TM gap above band 2 of a rectangular photonic crystal of square rods, with plane group pg

Light in the plane of an infinite crystal obeys −∇²E = (2πν)² εE, for the field perpendicular to the plane, where ν is 1 over the vacuum wavelength. The cell is spanned by perpendicular vectors of lengths 1 and 1.25. With centres in fractional coordinates, ε = 16 in squares of side 0.38 (parallel to the axes) centred at (0.05, 0.55) and (0.95, 0.05); ε = 16 in squares of side 0.18 (parallel to the axes) centred at (1/2, 1/4) and (1/2, 3/4); and ε = 1 elsewhere. Bound max ν₂(k) and min ν₃(k) over the Brillouin zone.

Bounds, including that on |k|, are rounded outwards (lower ones down, upper ones up). So are the percentages that bound gap/midgap, which come from the printed bounds on ν.

Wave vectors are listed in the reciprocal basis, so exp(2πi G·r) is periodic for integers G = (h, j), and |G|² = h² + 0.64j². The squares fill f = 2×0.38²/1.25 ≈ 0.2310 and 2×0.18²/1.25 ≈ 0.05184 of the cell. So ε has mean 5.243 and Fourier coefficients 15 × Σ f F S, where F is the product of sin x/x at x = π × side × each Cartesian component of G, and S is the mean of exp(−2πi G·r) over the centres. These are the first few, with each entry calculated from unrounded values:

G | G² | F | S | coefficient
(0, 1) | 0.64 | 0.855, 0.966 | 0, 0 | 0
(1, 0) | 1 | 0.779, 0.948 | 0.951, −1 | 1.830
(1, 1) | 1.64 | 0.666, 0.916 | 0.095 + 0.294i, 0 | 0.220 + 0.678i
(0, 2) | 2.56 | 0.494, 0.869 | 0.809 − 0.588i, −1 | 0.708 − 1.006i
(1, 2) | 3.56 | 0.385, 0.823 | 0.769 − 0.559i, 1 | 1.666 − 0.745i
(2, 0) | 4 | 0.287, 0.800 | 0.809, 1 | 1.426
(2, 1) | 4.64 | 0.245, 0.773 | 0.182 + 0.559i, 0 | 0.154 + 0.475i

Write [g] for a function's matrix in the kept plane waves. Ritz's method, with [ε], gives upper bounds. By Cauchy–Schwarz, multiplication by a positive g is at least the operator that is [1/g]⁻¹ on those waves and 0 on the rest. Apply that to g = c − ε, with a constant c > 16. The omitted waves then decouple and see ε = c. So replacing [ε] by c − [1/g]⁻¹ gives lower bounds, so long as each omitted wave has |k + G|² ≥ cν².

Symmetry and time reversal leave 1/4 of the zone, a quadrilateral with corners Γ = (0, 0), Y = (0, 1/2), X = (1/2, 0) and S = (1/2, 1/2). There |k| ≤ 0.64032, so c = (least omitted |G| − 0.64032)²/0.42², rounded down, serves up to ν = 0.42. Where a coarse search puts the edges:

waves | next G² | c | ν₂ at (1/4, 0) | ν₃ at (1/2, 1/4) | time
15 | 4 | 10.4 | ≤ 0.276, no lower bound | ≤ 0.303, no lower bound | 3 ms
47 | 11.56 | 43.1 | [0.2663, 0.2715] | [0.280, 0.293] | 13 ms
133 | 35.24 | 159 | [0.27045, 0.27108] | [0.2898, 0.2914] | 54 ms
353 | 89.96 | 443 | [0.27089, 0.27103] | [0.29086, 0.29119] | 0.9 s

With 353 waves, the symmetry points and corners have:

k | vacuum ν² | ν₂ | ν₃
Γ | 0, 16/25 (×2) | [0.268, 0.269] | [0.362, 0.363]
Y | 4/25 (×2), 29/25 (×4) | [0.166, 0.168] | [0.393, 0.394]
X | 1/4 (×2), 0.89 (×4) | [0.249, 0.250] | [0.294, 0.296]
S | 0.41 (×4) | [0.223, 0.225] | [0.325, 0.326]

The quadratic form is convex in k. So on a triangle, the top Ritz value in the centre's two lowest states is greatest at a corner, and bounds ν₂ from above. Five triangles give ν₂ ≤ 0.2877:

corners | its ν there
Γ, (0, 1/4), (1/4, 1/4) | 0.2840, 0.2386, 0.2493
Γ, X, (1/4, 1/4) | 0.2831, 0.2877, 0.2588
(0, 1/4), Y, (1/4, 1/4) | 0.2364, 0.1736, 0.2524
(1/4, 1/4), Y, S | 0.2512, 0.1774, 0.2549
(1/4, 1/4), X, S | 0.2625, 0.2828, 0.2510

For ν₃, take the lower-bound form, replace it by its tangent in k at the centre, and add a large penalty, of rank two, on its own two lowest states there. The least eigenvalue is then at most ν₃², and concave in k, so it's least at a corner. Five triangles give ν₃ ≥ 0.2594:

corners | its ν there
Γ, Y, (1/4, 1/4) | 0.3353, 0.3794, 0.3286
Γ, (1/4, 0), (1/4, 1/4) | 0.3515, 0.3264, 0.3297
(1/4, 0), X, (1/4, 1/4) | 0.3249, 0.2624, 0.3192
(1/4, 1/4), Y, S | 0.3310, 0.3779, 0.2841
(1/4, 1/4), X, S | 0.3164, 0.2594, 0.2940

Now bisect the worst cell repeatedly, each half keeping its parent's bound if that is better.

triangles | max ν₂ ≤ | min ν₃ ≥ | gap/midgap ≥ | time
2 + 2 | 0.3019 | 0.2505 | not proved | 0.6 s
5 + 5 | 0.2877 | 0.2594 | not proved | 1.9 s
20 + 20 | 0.2739 | 0.2865 | 4.4% | 8.4 s
80 + 80 | 0.2711 | 0.2899 | 6.7% | 30 s

So 0.2711 < ν < 0.2899 has no TM mode. Conversely ν₂ ≥ 0.27089 at (1/4, 0) and ν₃ ≤ 0.2904 at (1/2, 7/32), which encloses both edges and limits the ratio to 7.0%. Before rounding, the cutoff's uncertainty in those two levels makes up 84% of the enclosures' combined width. Those two Ritz states hold 97% and 85% of their electric energy where ε = 16.

TE modes fill this gap: band 1 runs from 0 at Γ to above 0.398 at S.

With 147 waves and other sizes:

side | max ν₂ | min ν₃
0.35, 0.15 | [0.281, 0.283] | [0.313, 0.317]
0.37, 0.17 | [0.273, 0.275] | [0.296, 0.299]
0.39, 0.19 | [0.266, 0.268] | [0.280, 0.283]
0.41, 0.21 | [0.260, 0.262] | [0.266, 0.269]

Raising ε anywhere lowers every frequency, so 0.275 < ν < 0.28 stays free of TM modes even if each side errs independently by up to 0.01.